Borromean windows of ABCD and its parts, in Gaussian wells

Particles move in the three-dimensional continuum at zero total momentum, with H = Σkᵢpᵢ² + gΣxᵢⱼ v(rᵢⱼ), p = −i∇ and v(r) = −exp(−r²). Here k = ħ²/2m is 1 for A, 1 for B, 1/3 for C and 1/3 for D, and x is 1 for AB, 0.67 for AC, 0.57 for AD, 0.67 for BC, 0.33 for BD and 0.33 for CD. For ABC, ABD, ACD, BCD and ABCD, numbered as written, bound the critical g above which H has negative spectrum. Which can be bound while none of their parts is?

Bounds are rounded outwards (lower ones down, upper ones up), which can only narrow a proved window. The table's ratios come from the printed bounds, and are also rounded outwards.

Counting nodes at zero energy shows that p² + gv first binds at g₀ ∈ [2.684, 2.6841]. So a pair binds at g₀(kᵢ + kⱼ)/x, which is in [5.368, 5.369] for AB, [5.341, 5.342] for AC, [6.278, 6.279] for AD, [5.341, 5.342] for BC, [10.844, 10.845] for BD and [5.422, 5.423] for CD.
If the kinetic energy T is at least Σaᵢⱼpᵢⱼ², with each pᵢⱼ conjugate to rᵢⱼ, then H ≥ 0 for g ≤ g₀ min(a/x). The naive shares (kᵢ + kⱼ)/(number of bodies − 1) drop each pair's overall motion, and Hall and Post's (kᵢ + kⱼ)(mᵢ + mⱼ)/Σm do not. Better still, take a simplex with squared edges Dᵢⱼ, put (Dⱼₗ − Dᵢₗ)/2Dᵢⱼ of each spectator's pₗ into pᵢⱼ, match T whenever pᵢ = −pⱼ and the rest vanish, and tune D until a is nearly proportional to x. Shares and their equations are exact rationals, used unrounded, and decimals of a/x are rounded down. In the other direction, a trial state has negative energy above g = ⟨T⟩/⟨−Σxv⟩.

ABC. For AB, AC and BC, the naive a/x = (1, 0.9950, 0.9950) gives 2.670, and Hall and Post's (4/5, 1.592, 1.592) gives only 2.147. Edges D₁₂ = 25, D₁₃ = 20 and D₂₃ = 20 give p₁₂ = (p₁ − p₂)/2, p₁₃ = (p₁ − p₃)/2 − (1/8)p₂ and p₂₃ = (p₂ − p₃)/2 − (1/8)p₁. Matching needs
a₁₂ + (25/64) a₁₃ + (25/64) a₂₃ = 2
(1/4) a₁₂ + a₁₃ + (9/64) a₂₃ = 4/3
(1/4) a₁₂ + (9/64) a₁₃ + a₂₃ = 4/3
so T = (476/363) p₁₂² + (320/363) p₁₃² + (320/363) p₂₃². Now a/x ≥ (1.311, 1.315, 1.315), and nothing binds up to 3.518. A Gaussian with ⟨r²⟩ ≈ (3.39, 2.79, 2.79) has ⟨T⟩ ≤ 2.293 and ⟨Σxv⟩ ≤ −0.4469, so its energy is negative from g = 5.131.

ABD. For AB, AD and BD, the naive a/x = (1, 1.169, 2.020) gives 2.684, and Hall and Post's (4/5, 1.871, 3.232) gives only 2.147. Edges D₁₂ = 46, D₁₃ = 41 and D₂₃ = 48 give p₁₂ = (p₁ − p₂)/2 + (7/92)p₃, p₁₃ = (p₁ − p₃)/2 + (1/41)p₂ and p₂₃ = (p₂ − p₃)/2 − (5/96)p₁. Matching needs
a₁₂ + 0.2262 a₁₃ + 0.3048 a₂₃ ≈ 2
0.1797 a₁₂ + a₁₃ + 0.2006 a₂₃ ≈ 1.333
0.3319 a₁₂ + 0.2750 a₁₃ + a₂₃ ≈ 1.333
so T ≈ 1.625 p₁₂² + 0.9335 p₁₃² + 0.5373 p₂₃². Now a/x ≥ (1.625, 1.637, 1.628), and nothing binds up to 4.361. A Gaussian with ⟨r²⟩ ≈ (3.06, 2.81, 3.22) has ⟨T⟩ ≤ 2.319 and ⟨Σxv⟩ ≤ −0.3649, so its energy is negative from g = 6.356.

ACD. For AC, AD and CD, the naive a/x = (0.9950, 1.169, 1.010) gives 2.670, and Hall and Post's (1.137, 1.336, 1.731) gives 3.051. Edges D₁₂ = 33, D₁₃ = 35 and D₂₃ = 24 give p₁₂ = (p₁ − p₂)/2 − (1/6)p₃, p₁₃ = (p₁ − p₃)/2 − (9/70)p₂ and p₂₃ = (p₂ − p₃)/2 + (1/24)p₁. Matching needs
a₁₂ + 0.3951 a₁₃ + 0.2101 a₂₃ ≈ 1.333
(4/9) a₁₂ + a₁₃ + 0.2934 a₂₃ ≈ 1.333
(1/9) a₁₂ + 0.1380 a₁₃ + a₂₃ ≈ 0.6667
so T ≈ 0.9264 p₁₂² + 0.7881 p₁₃² + 0.4550 p₂₃². Now a/x ≥ (1.382, 1.382, 1.378), and nothing binds up to 3.698. A Gaussian with ⟨r²⟩ ≈ (3.15, 3.35, 2.44) has ⟨T⟩ ≤ 1.612 and ⟨Σxv⟩ ≤ −0.2982, so its energy is negative from g = 5.406.

BCD. For BC, BD and CD, the naive a/x = (0.9950, 2.020, 1.010) gives 2.670, and Hall and Post's (1.137, 2.308, 1.731) gives 3.051. Edges D₁₂ = 55, D₁₃ = 66 and D₂₃ = 39 give p₁₂ = (p₁ − p₂)/2 − (27/110)p₃, p₁₃ = (p₁ − p₃)/2 − (4/33)p₂ and p₂₃ = (p₂ − p₃)/2 + (11/78)p₁. Matching needs
a₁₂ + 0.3859 a₁₃ + 0.1289 a₂₃ ≈ 1.333
0.5557 a₁₂ + a₁₃ + 0.4109 a₂₃ ≈ 1.333
0.0648 a₁₂ + 0.1435 a₁₃ + a₂₃ ≈ 0.6667
so T ≈ 1.062 p₁₂² + 0.5286 p₁₃² + 0.5220 p₂₃². Now a/x ≥ (1.585, 1.601, 1.581), and nothing binds up to 4.243. A Gaussian with ⟨r²⟩ ≈ (3.11, 3.84, 2.45) has ⟨T⟩ ≤ 1.559 and ⟨Σxv⟩ ≤ −0.2506, so its energy is negative from g = 6.222.

ABCD. For AB, AC, AD, BC, BD and CD, the naive a/x = (2/3, 0.6633, 0.7797, 0.6633, 1.346, 0.6734) gives 1.780, and Hall and Post's (1/2, 0.9950, 1.169, 0.9950, 2.020, 50/33) gives only 1.342. Edges D₁₂ = 94, D₁₃ = 70, D₁₄ = 78, D₂₃ = 76, D₂₄ = 88 and D₃₄ = 56 give p₁₂ = (p₁ − p₂)/2 + (3/94)p₃ + (5/94)p₄, p₁₃ = (p₁ − p₃)/2 − (9/70)p₂ − (11/70)p₄, p₁₄ = (p₁ − p₄)/2 − (1/26)p₂ − (7/78)p₃, p₂₃ = (p₂ − p₃)/2 − (3/19)p₁ − (4/19)p₄, p₂₄ = (p₂ − p₄)/2 − (1/11)p₁ − (5/44)p₃ and p₃₄ = (p₃ − p₄)/2 + (1/14)p₁ + (3/28)p₂. Matching needs
a₁₂ + 0.3951 a₁₃ + 0.2899 a₁₄ + 0.4328 a₂₃ + 0.3492 a₂₄ + 0.0013 a₃₄ ≈ 2
0.2191 a₁₂ + a₁₃ + 0.3478 a₁₄ + 0.1170 a₂₃ + 0.00052 a₂₄ + (9/49) a₃₄ ≈ 1.333
0.1996 a₁₂ + 0.4318 a₁₃ + a₁₄ + 0.0028 a₂₃ + 0.1674 a₂₄ + (16/49) a₃₄ ≈ 1.333
0.2829 a₁₂ + 0.1380 a₁₃ + 0.0026 a₁₄ + a₂₃ + 0.3765 a₂₄ + 0.1543 a₃₄ ≈ 1.333
0.3060 a₁₂ + 0.00082 a₁₃ + 0.2130 a₁₄ + 0.5048 a₂₃ + a₂₄ + 0.3686 a₃₄ ≈ 1.333
0.00045 a₁₂ + 0.1176 a₁₃ + 0.1683 a₁₄ + 0.0838 a₂₃ + 0.1493 a₂₄ + a₃₄ ≈ 0.6667
so T ≈ 1.088 p₁₂² + 0.7270 p₁₃² + 0.6212 p₁₄² + 0.7300 p₂₃² + 0.3659 p₂₄² + 0.3604 p₃₄². Now a/x ≥ (1.088, 1.085, 1.089, 1.089, 1.108, 1.092), and nothing binds up to 2.912. A Gaussian with ⟨r²⟩ ≈ (3.55, 2.76, 3.09, 2.93, 3.43, 2.32) has ⟨T⟩ ≤ 2.888 and ⟨Σxv⟩ ≤ −0.6770, so its energy is negative from g = 4.266.

Sums of correlated Gaussians (their number and time in brackets) give upper bounds. The last column is the critical g relative to the g at which one of the cluster's pairs first binds, so it is at most 1.
cluster | critical g ≥ | ≤, small basis | ≤, large basis | ratio
ABC | 3.518 | 4.251 (8, 0.2 s) | 4.207 (32, 0.7 s) | [0.658, 0.788]
ABD | 4.361 | 5.188 (8, 0.2 s) | 5.124 (32, 0.6 s) | [0.812, 0.955]
ACD | 3.698 | 4.467 (8, 0.2 s) | 4.417 (32, 0.7 s) | [0.692, 0.827]
BCD | 4.243 | 5.052 (8, 0.1 s) | 4.969 (32, 0.7 s) | [0.794, 0.931]
ABCD | 2.912 | 3.727 (10, 0.2 s) | 3.680 (48, 3.5 s) | [0.545, 0.690]
ABC is bound with no bound part for 4.207 < g ≤ 5.341. ABD is bound with no bound part for 5.124 < g ≤ 5.368. ACD is bound with no bound part for 4.417 < g ≤ 5.341. BCD is bound with no bound part for 4.969 < g ≤ 5.341. ABCD has negative spectrum before any pair does, but ABC is only excluded up to 3.518, so which of them binds first is undecided.